Local energies for Rydberg atoms with blockade on a graph of six sites and seven bonds

The bonds ⟨ij⟩ are 1–2, 1–3, 2–3, 3–4, 3–5, 4–5, 5–6. Each atom is 0 or 1 (excited, at energy δ), and bonded atoms are never both excited. Each allowed flip has amplitude −g. Enclose the lowest eigenvalue E₀ for
  (a) g = 1; δ = 0
  (b) g = 2; δ = 1

Bounds are rounded outwards (lower ones down, upper ones up). Percentages come from the rounded numbers as printed.

(a) No off-diagonal element is positive, so by Perron–Frobenius some ground state is nonnegative and has every symmetry. Up to the site permutation (1 2), the amplitudes (with their weights) are ψ₁ on 000000 (1), ψ₂ on 100000 (2), ψ₃ on 001000 (1), ψ₄ on 000100 (1), ψ₅ on 000010 (1), ψ₆ on 000001 (1), ψ₇ on 100100 (2), ψ₈ on 100010 (2), ψ₉ on 100001 (2), ψ₁₀ on 001001 (1), ψ₁₁ on 000101 (1), ψ₁₂ on 100101 (2). The weight w counts the configurations that share an amplitude. H is symmetric for the squared norm Σ wψ², and ⟨H⟩ = Σ wψ(Hψ)/Σ wψ². On the amplitudes, H acts as
  (Hψ)₁ = −2ψ₂ − ψ₃ − ψ₄ − ψ₅ − ψ₆
  (Hψ)₂ = −ψ₁ − ψ₇ − ψ₈ − ψ₉
  (Hψ)₃ = −ψ₁ − ψ₁₀
  (Hψ)₄ = −ψ₁ − 2ψ₇ − ψ₁₁
  (Hψ)₅ = −ψ₁ − 2ψ₈
  (Hψ)₆ = −ψ₁ − 2ψ₉ − ψ₁₀ − ψ₁₁
  (Hψ)₇ = −ψ₂ − ψ₄ − ψ₁₂
  (Hψ)₈ = −ψ₂ − ψ₅
  (Hψ)₉ = −ψ₂ − ψ₆ − ψ₁₂
  (Hψ)₁₀ = −ψ₃ − ψ₆
  (Hψ)₁₁ = −ψ₄ − ψ₆ − 2ψ₁₂
  (Hψ)₁₂ = −ψ₇ − ψ₉ − ψ₁₁
The row sums are −6, −4, −2, −4, −3, −5, −3, −2, −3, −2, −4, −3, so E₀ ≥ −6 (Gershgorin).

For any positive ψ, the lowest level is a weighted average of the entry-by-entry ratios Hψ/ψ, as the overlap of ψ with that nonnegative ground state shows. So the least ratio is a lower bound (Barta), while ⟨H⟩ is an upper bound. ψ = (5, 3, 2, 3, 3, 4, 2, 2, 3, 2, 3, 2) gives Hψ = (−18, −12, −7, −12, −9, −16, −8, −6, −9, −6, −11, −8), with ratios of about −3.6, −4, −3.5, −4, −3, −4, −4, −3, −3, −3, −3.67, −4. The least gives E₀ ≥ −4, and ⟨H⟩ = (−90 − 72 − 14 − 36 − 27 − 64 − 32 − 24 − 54 − 12 − 33 − 32)/(25 + 18 + 4 + 9 + 9 + 16 + 8 + 8 + 18 + 4 + 9 + 8) = −245/68 ≤ −3.6029.

ψ = (19, 12, 7, 14, 9, 16, 10, 6, 10, 7, 13, 9) gives Hψ = (−70, −45, −26, −52, −31, −59, −35, −21, −37, −23, −48, −33), with ratios of about −3.68, −3.75, −3.71, −3.71, −3.44, −3.69, −3.5, −3.5, −3.7, −3.29, −3.69, −3.67. The least gives E₀ ≥ −15/4 = −3.75, and ⟨H⟩ = (−1330 − 1080 − 182 − 728 − 279 − 944 − 700 − 252 − 740 − 161 − 624 − 594)/(361 + 288 + 49 + 196 + 81 + 256 + 200 + 72 + 200 + 49 + 169 + 162) = −7614/2083 ≤ −3.6553.

Hence −3.75 ≤ E₀ ≤ −3.6553, a gap of 2.6% of the trial energy's depth below the best unsymmetrized configuration (at 0). Numerically (uncertified) E₀ ≈ −3.6581, so the lower bound has 97% of the slack.

(b) Now
  (Hψ)₁ = −4ψ₂ − 2ψ₃ − 2ψ₄ − 2ψ₅ − 2ψ₆
  (Hψ)₂ = −2ψ₁ + ψ₂ − 2ψ₇ − 2ψ₈ − 2ψ₉
  (Hψ)₃ = −2ψ₁ + ψ₃ − 2ψ₁₀
  (Hψ)₄ = −2ψ₁ + ψ₄ − 4ψ₇ − 2ψ₁₁
  (Hψ)₅ = −2ψ₁ + ψ₅ − 4ψ₈
  (Hψ)₆ = −2ψ₁ + ψ₆ − 4ψ₉ − 2ψ₁₀ − 2ψ₁₁
  (Hψ)₇ = −2ψ₂ − 2ψ₄ + 2ψ₇ − 2ψ₁₂
  (Hψ)₈ = −2ψ₂ − 2ψ₅ + 2ψ₈
  (Hψ)₉ = −2ψ₂ − 2ψ₆ + 2ψ₉ − 2ψ₁₂
  (Hψ)₁₀ = −2ψ₃ − 2ψ₆ + 2ψ₁₀
  (Hψ)₁₁ = −2ψ₄ − 2ψ₆ + 2ψ₁₁ − 4ψ₁₂
  (Hψ)₁₂ = −2ψ₇ − 2ψ₉ − 2ψ₁₁ + 3ψ₁₂
The row sums are −12, −7, −3, −7, −5, −9, −4, −2, −4, −2, −6, −3, so E₀ ≥ −12.

ψ = (6, 3, 2, 4, 3, 4, 2, 2, 2, 2, 3, 2) gives Hψ = (−38, −21, −14, −22, −17, −26, −14, −8, −14, −8, −18, −8), with ratios of about −6.33, −7, −7, −5.5, −5.67, −6.5, −7, −4, −7, −4, −6, −4. The least gives E₀ ≥ −7, and ⟨H⟩ = (−228 − 126 − 28 − 88 − 51 − 104 − 56 − 32 − 56 − 16 − 54 − 32)/(36 + 18 + 4 + 16 + 9 + 16 + 8 + 8 + 8 + 4 + 9 + 8) = −871/144 ≤ −6.0486.

ψ = (20, 11, 7, 12, 9, 13, 7, 5, 7, 5, 9, 5) gives Hψ = (−126, −67, −43, −74, −51, −83, −42, −30, −44, −30, −52, −31), with ratios of about −6.3, −6.09, −6.14, −6.17, −5.67, −6.38, −6, −6, −6.29, −6, −5.78, −6.2. The least gives E₀ ≥ −83/13 ≥ −6.3847, and ⟨H⟩ = (−2520 − 1474 − 301 − 888 − 459 − 1079 − 588 − 300 − 616 − 150 − 468 − 310)/(400 + 242 + 49 + 144 + 81 + 169 + 98 + 50 + 98 + 25 + 81 + 50) = −9153/1487 ≤ −6.1553.

Hence −6.3847 ≤ E₀ ≤ −6.1553, a gap of 3.7% of the trial energy's depth below the best unsymmetrized configuration (at 0). Numerically E₀ ≈ −6.1608, so the lower bound has 98% of the slack.